Local energies for two electrons on a square with a triangular roof

The bonds ⟨ij⟩ are 1–2, 1–4, 1–5, 2–3, 2–5, 3–4. An up and a down electron hop with amplitude −t, and have energy U on the same site and V on bonded sites. Enclose the lowest eigenvalue E₀ for
  (a) t = 1; U = 6; V = 3
  (b) t = 1; U = 6; V = −2
  (c) t = 1; U = 12; V = −4

Bounds are rounded outwards (lower ones down, upper ones up). Percentages come from the rounded numbers as printed.

(a) Let ψ depend on the particles' sites, in the order named. No off-diagonal element is positive, so by Perron–Frobenius some ground state is nonnegative and has every symmetry. Up to the site permutation (1 2)(3 4), and exchanging the electrons, the amplitudes (with their weights) are ψ₁ on [1,1] (2), ψ₂ on [1,2] (2), ψ₃ on [1,3] (4), ψ₄ on [1,4] (4), ψ₅ on [1,5] (4), ψ₆ on [3,3] (2), ψ₇ on [3,4] (2), ψ₈ on [3,5] (4), ψ₉ on [5,5] (1). The weight w counts the configurations that share an amplitude. H is symmetric for the squared norm Σ wψ², and ⟨H⟩ = Σ wψ(Hψ)/Σ wψ². On the amplitudes, H acts as
  (Hψ)₁ = 6ψ₁ − 2ψ₂ − 2ψ₄ − 2ψ₅
  (Hψ)₂ = −2ψ₁ + 3ψ₂ − 2ψ₃ − 2ψ₅
  (Hψ)₃ = −ψ₂ − 2ψ₄ − ψ₇ − ψ₈
  (Hψ)₄ = −ψ₁ − 2ψ₃ + 3ψ₄ − ψ₆ − ψ₈
  (Hψ)₅ = −ψ₁ − ψ₂ + 2ψ₅ − ψ₈ − ψ₉
  (Hψ)₆ = −2ψ₄ + 6ψ₆ − 2ψ₇
  (Hψ)₇ = −2ψ₃ − 2ψ₆ + 3ψ₇
  (Hψ)₈ = −ψ₃ − ψ₄ − ψ₅ − ψ₈
  (Hψ)₉ = −4ψ₅ + 6ψ₉
The row sums are 0, −3, −5, −2, −2, 2, −1, −4, 2, so E₀ ≥ −5 (Gershgorin).

For any positive ψ, the lowest level is a weighted average of the entry-by-entry ratios Hψ/ψ, as the overlap of ψ with that nonnegative ground state shows. So the least ratio is a lower bound (Barta), while ⟨H⟩ is an upper bound. ψ = (2, 3, 5, 3, 2, 2, 3, 4, 1) gives Hψ = (−4, −9, −16, −9, −6, 0, −5, −14, −2), with ratios of about −2, −3, −3.2, −3, −3, 0, −1.67, −3.5, −2. The least gives E₀ ≥ −7/2 = −3.5, and ⟨H⟩ = (−16 − 54 − 320 − 108 − 48 − 30 − 224 − 2)/(8 + 18 + 100 + 36 + 16 + 8 + 18 + 64 + 1) = −802/269 ≤ −2.9814.

ψ = (6, 10, 17, 10, 7, 4, 7, 16, 4) gives Hψ = (−18, −30, −53, −30, −22, −10, −21, −50, −4), with ratios of about −3, −3, −3.12, −3, −3.14, −2.5, −3, −3.125, −1. The least gives E₀ ≥ −22/7 ≥ −3.1429, and ⟨H⟩ = (−216 − 600 − 3604 − 1200 − 616 − 80 − 294 − 3200 − 16)/(72 + 200 + 1156 + 400 + 196 + 32 + 98 + 1024 + 16) = −4913/1597 ≤ −3.0763.

Hence −3.1429 ≤ E₀ ≤ −3.0763, a gap of 2.2% of the trial energy's depth below the best unsymmetrized configuration (at 0). Numerically (uncertified) E₀ ≈ −3.0800, so the lower bound has 94% of the slack.

(b) Now
  (Hψ)₁ = 6ψ₁ − 2ψ₂ − 2ψ₄ − 2ψ₅
  (Hψ)₂ = −2ψ₁ − 2ψ₂ − 2ψ₃ − 2ψ₅
  (Hψ)₃ = −ψ₂ − 2ψ₄ − ψ₇ − ψ₈
  (Hψ)₄ = −ψ₁ − 2ψ₃ − 2ψ₄ − ψ₆ − ψ₈
  (Hψ)₅ = −ψ₁ − ψ₂ − 3ψ₅ − ψ₈ − ψ₉
  (Hψ)₆ = −2ψ₄ + 6ψ₆ − 2ψ₇
  (Hψ)₇ = −2ψ₃ − 2ψ₆ − 2ψ₇
  (Hψ)₈ = −ψ₃ − ψ₄ − ψ₅ − ψ₈
  (Hψ)₉ = −4ψ₅ + 6ψ₉
The row sums are 0, −8, −5, −7, −7, 2, −6, −4, 2, so E₀ ≥ −8.

ψ = (2, 4, 3, 3, 3, 1, 2, 2, 1) gives Hψ = (−8, −24, −14, −17, −18, −4, −12, −11, −6), with ratios of about −4, −6, −4.67, −5.67, −6, −4, −6, −5.5, −6. The least gives E₀ ≥ −6, and ⟨H⟩ = (−32 − 192 − 168 − 204 − 216 − 8 − 48 − 88 − 6)/(8 + 32 + 36 + 36 + 36 + 2 + 8 + 16 + 1) = −962/175 ≤ −5.4971.

ψ = (8, 18, 10, 11, 15, 4, 8, 8, 6) gives Hψ = (−40, −102, −56, −62, −85, −14, −44, −44, −24), with ratios of about −5, −5.67, −5.6, −5.64, −5.67, −3.5, −5.5, −5.5, −4. The least gives E₀ ≥ −17/3 ≥ −5.6667, and ⟨H⟩ = (−640 − 3672 − 2240 − 2728 − 5100 − 112 − 704 − 1408 − 144)/(128 + 648 + 400 + 484 + 900 + 32 + 128 + 256 + 36) = −4187/753 ≤ −5.5604.

Hence −5.6667 ≤ E₀ ≤ −5.5604, a gap of 3.0% of the trial energy's depth below the best unsymmetrized configuration (at −2). Numerically E₀ ≈ −5.5695, so the lower bound has 91% of the slack.

(c) Now
  (Hψ)₁ = 12ψ₁ − 2ψ₂ − 2ψ₄ − 2ψ₅
  (Hψ)₂ = −2ψ₁ − 4ψ₂ − 2ψ₃ − 2ψ₅
  (Hψ)₃ = −ψ₂ − 2ψ₄ − ψ₇ − ψ₈
  (Hψ)₄ = −ψ₁ − 2ψ₃ − 4ψ₄ − ψ₆ − ψ₈
  (Hψ)₅ = −ψ₁ − ψ₂ − 5ψ₅ − ψ₈ − ψ₉
  (Hψ)₆ = −2ψ₄ + 12ψ₆ − 2ψ₇
  (Hψ)₇ = −2ψ₃ − 2ψ₆ − 4ψ₇
  (Hψ)₈ = −ψ₃ − ψ₄ − ψ₅ − ψ₈
  (Hψ)₉ = −4ψ₅ + 12ψ₉
The row sums are 6, −10, −5, −9, −9, 8, −8, −4, 8, so E₀ ≥ −10.

ψ = (2, 6, 3, 4, 5, 1, 3, 2, 2) gives Hψ = (−6, −44, −19, −27, −37, −2, −20, −14, 4), with ratios of about −3, −7.33, −6.33, −6.75, −7.4, −2, −6.67, −7, 2. The least gives E₀ ≥ −37/5 = −7.4, and ⟨H⟩ = (−24 − 528 − 228 − 432 − 740 − 4 − 120 − 112 + 8)/(8 + 72 + 36 + 64 + 100 + 2 + 18 + 16 + 4) = −109/16 = −6.8125.

ψ = (5, 19, 7, 9, 17, 2, 6, 6, 4) gives Hψ = (−30, −134, −49, −63, −119, −6, −42, −39, −20), with ratios of about −6, −7.05, −7, −7, −7, −3, −7, −6.5, −5. The least gives E₀ ≥ −134/19 ≥ −7.0527, and ⟨H⟩ = (−300 − 5092 − 1372 − 2268 − 8092 − 24 − 504 − 936 − 80)/(50 + 722 + 196 + 324 + 1156 + 8 + 72 + 144 + 16) = −4667/672 ≤ −6.9449.

Hence −7.0527 ≤ E₀ ≤ −6.9449, a gap of 3.7% of the trial energy's depth below the best unsymmetrized configuration (at −4). Numerically E₀ ≈ −6.9523, so the lower bound has 93% of the slack.